Weighted clusters for the SU(4) Heisenberg model on a modulated diamond lattice, J = (1, 0.6, 0.3, 0.5)

SU(4) spins, each with four colours, sit on an infinite diamond lattice with a periodic pattern of couplings. Its 3D cell has six sites (A1, A2, B1, B2, C1, C2), and C2(1,0,−1) is C2 shifted by (1,0,−1) cells. Each cell's twelve bonds form four symmetry classes:
class 1, J₁ = 1: A1–A2 (making dimers)
class 2, J₂ = 0.6: B1–C1, B2–C2(1,0,−1) (making dimers)
class 3, J₃ = 0.3: A1–B1, A1–B1(1,0,0), A1–B1(0,1,0), A2–B2, A2–B2(0,1,0), A2–B2(−1,1,0) (making sheets)
class 4, J₄ = 0.5: C1–C2, C1–C2(1,0,0), C1–C2(0,1,0) (making sheets)
H = Σ J Pᵢⱼ counts each bond once. Pᵢⱼ swaps two sites' colours. Bound the ground-state energy per site, e.

Bounds are rounded outwards (lower ones down, upper ones up). Unless stated otherwise, gaps and percentages come from the printed numbers.

Let p₁, p₂, p₃, p₄ be the means of ⟨P⟩ over each class. Then e = (1/6)p₁ + 0.2 p₂ + 0.3 p₃ + 0.25 p₄. The contents of Young diagrams with at most four rows show p₁ ≥ −1 on a bond, p₂ ≥ −1 on a bond, p₁ + 3p₃ ≥ −3 on a four-arm star (A1, A2, B1, B1(1,0,0), B1(0,1,0)) and p₂ + 3p₄ ≥ −3 on a four-arm star (C1, B1, C2, C2(1,0,0), C2(0,1,0)). Multiplying by 1/15, 7/60, 0.1 and 1/12 and summing gives e ≥ −0.7334.

Any state bounds e from above. These repeat a unit along the given cell vectors, perhaps with commuting or disjoint gates on top, so that interval arithmetic can evaluate them on the infinite lattice.
optimized unit | repeated by | e ≤
six unentangled spins | (1,0,0) (0,1,0) (0,0,1) | 10⁻⁶
three 8-site clusters | (1,0,0) (1,−2,1) (1,−2,−1) | −0.3868
three 8-site clusters joined by twelve 2-site gates | (1,0,0) (1,−2,1) (1,−2,−1) | −0.4079

For Anderson's cluster bound, spread one cell's total couplings, 1 for p₁, 1.2 for p₂, 1.8 for p₃ and 1.5 for p₄, over the matching terms in a cluster, to make an operator W. Averaged over its symmetry copies, ⟨W⟩ = 6e in the ground state, so e ≥ λ/6 for its lowest eigenvalue λ. The weights can be tuned, and other terms added with weights that cancel over equivalent places, since neither changes that average. These are four of 12 clusters tried with tuned weights, each the best trade-off of bound and simplicity in its size range, except II, picked as a weaker contrast:
I, a class-3 bond with four of its six neighbours and one further site: A1, B1, A2, C1, C2, A1(−1,0,0), A1(0,−1,0)
II, a class-4 bond with two of its six neighbours and four further sites: C1, C2, B1, B2(−1,0,1), A1, A2(−1,−1,1), A2, A1(−1,−1,1)
III, a class-3 bond with its six neighbours and one further site: A1, B1, A2, C1, C2, A1(−1,0,0), A1(0,−1,0), B1(1,0,0), B1(0,1,0)
IV, a hexagon with four of its twelve neighbours: A1, B1, C1, C2(1,0,0), C1(1,0,0), B1(1,0,0), B1(0,1,0), A2, A1(0,−1,0), A1(1,−1,0)

The table has certified lower bounds on e, with the number of free weights in brackets. The gap is from a row's best bound to the best trial state's energy, relative to 0.6371, that state's depth below the infinite-temperature energy 11/48.
cluster | sites | bonds by class | equal weights | tuned weights | added pair terms | added three-site terms | gap | seconds
I | 7 | 1+1+3+1 | −0.7219 | −0.7036 (1) | −0.6989 (3) | −0.6988 (6) | 46% | 0.4
II | 8 | 2+2+2+1 | −0.8166 | none free | none free | none free | 64% | 0.1
III | 9 | 1+1+5+1 | −0.7869 | −0.7036 (2) | −0.6919 (6) | not run | 45% | 0.9
IV | 10 | 1+2+5+2 | −0.7258 | −0.6950 (2) | −0.6768 (8) | not run | 42% | 4
On IV, tuned weights close 9.7% of the gap from −0.7258 and added pair terms 5.7%. The 7 sites of I beat the 8 of II by 0.1178.

Number the sites of IV from 1 to 10. Each row's terms share its weight evenly.
for | terms | equal weight | mean in a ground state of that W | tuned weight
p₁ | 1–8 | 1 | −0.983 | 1
p₂ | 2–3, 5–6 | 1.2 | −0.832 | 1.2
p₃ | 1–2, 1–6 | 0.72 | −0.215 | 1.2
p₃ | 1–7 | 0.36 | −0.909 | 0.2
p₃ | 2–9, 6–10 | 0.72 | −0.860 | 0.4
p₄ | 3–4, 4–5 | 1.5 | −0.849 | 1.5
Equal weights let p₃ be −0.909 on 1–7 but −0.215 on the equivalent 1–2. Tuning gives these two terms the weights 0.20 and 0.60, and both means become −0.525 in a mixture of the tuned W's lowest states. For the Young diagrams [3,3,2,2], [4,2,2,2], [3,3,3,1], [4,3,2,1], [5,2,2,1], W's lowest levels are −4.1714, −4.1640, −3.9505, −3.9494, −3.9244, and no other sector goes below the least of them. With these rounded weights, interval Cholesky factorization proves W ≥ −4.1714, so e ≥ −0.6953. The table's −0.6950 comes from a separate certificate, with the weights tuned to seven decimals.

That optimum still tells apart operators that the lattice makes equivalent. Added terms equalize the sets (a), (b) and (c) in turn, each the best of up to four tried, using three of the six further free weights.
set | added terms | mean just before its turn | weight
(a) | P on 1–3, 1–5 | 0.134 | 0.25
(a) | P on 3–9, 5–10 | −0.372 | −0.25
(b) | P on 2–6 | 0.554 | 0.14
(b) | P on 2–7, 6–7 | 0.034 | −0.14
(c) | P on 1–4 | 0.441 | 0.13
(c) | P on 4–9, 4–10 | 0.151 | −0.13
The six earlier weights are now 1, 1.2, 1.03, 0.26, 0.51, 1.5. With this rounding, W ≥ −4.0677, so e ≥ −0.6780, a gain of 0.0173. With unrounded weights, the three steps bring 36%, 44% and 20% of the gain. The table's −0.6768 comes from a separate certificate, with all eight free weights tuned to seven decimals.

The best lower bound is the table's entry for IV with added pair terms, whose certificate isn't printed. So −0.6768 ≤ e ≤ −0.4079, which is 0.4079 to 0.6768 below the unentangled state's 0.
uncertified mean | optimum of cluster IV | best trial state | difference × coefficient in e
p₁ | −0.9922 | −0.9513 | 0.0068
p₂ | −0.7120 | −0.8799 | −0.0336
p₃ | −0.5067 | −0.0802 | 0.1280
p₄ | −0.8679 | −0.1975 | 0.1676
The last column adds up to 0.2688, which differs from cluster IV's gap of 0.2689 owing to rounding.

Retuning cluster I, without added terms, at other values of J₂ gives these bounds, beside its uncertified means:
J₂ | e ≥ | p₁ | p₂ | p₃ | p₄
0 | −0.6511 | −0.94 | 0.28 | −0.82 | −1.00
0.2 | −0.6444 | −0.94 | −0.04 | −0.79 | −0.99
0.4 | −0.6577 | −0.94 | −0.35 | −0.70 | −0.97
0.8 | −0.7658 | −0.95 | −0.95 | −0.36 | −0.98
1 | −0.8298 | −0.95 | −0.97 | −0.35 | −0.98
1.4 | −0.9599 | −0.94 | −0.98 | −0.33 | −0.98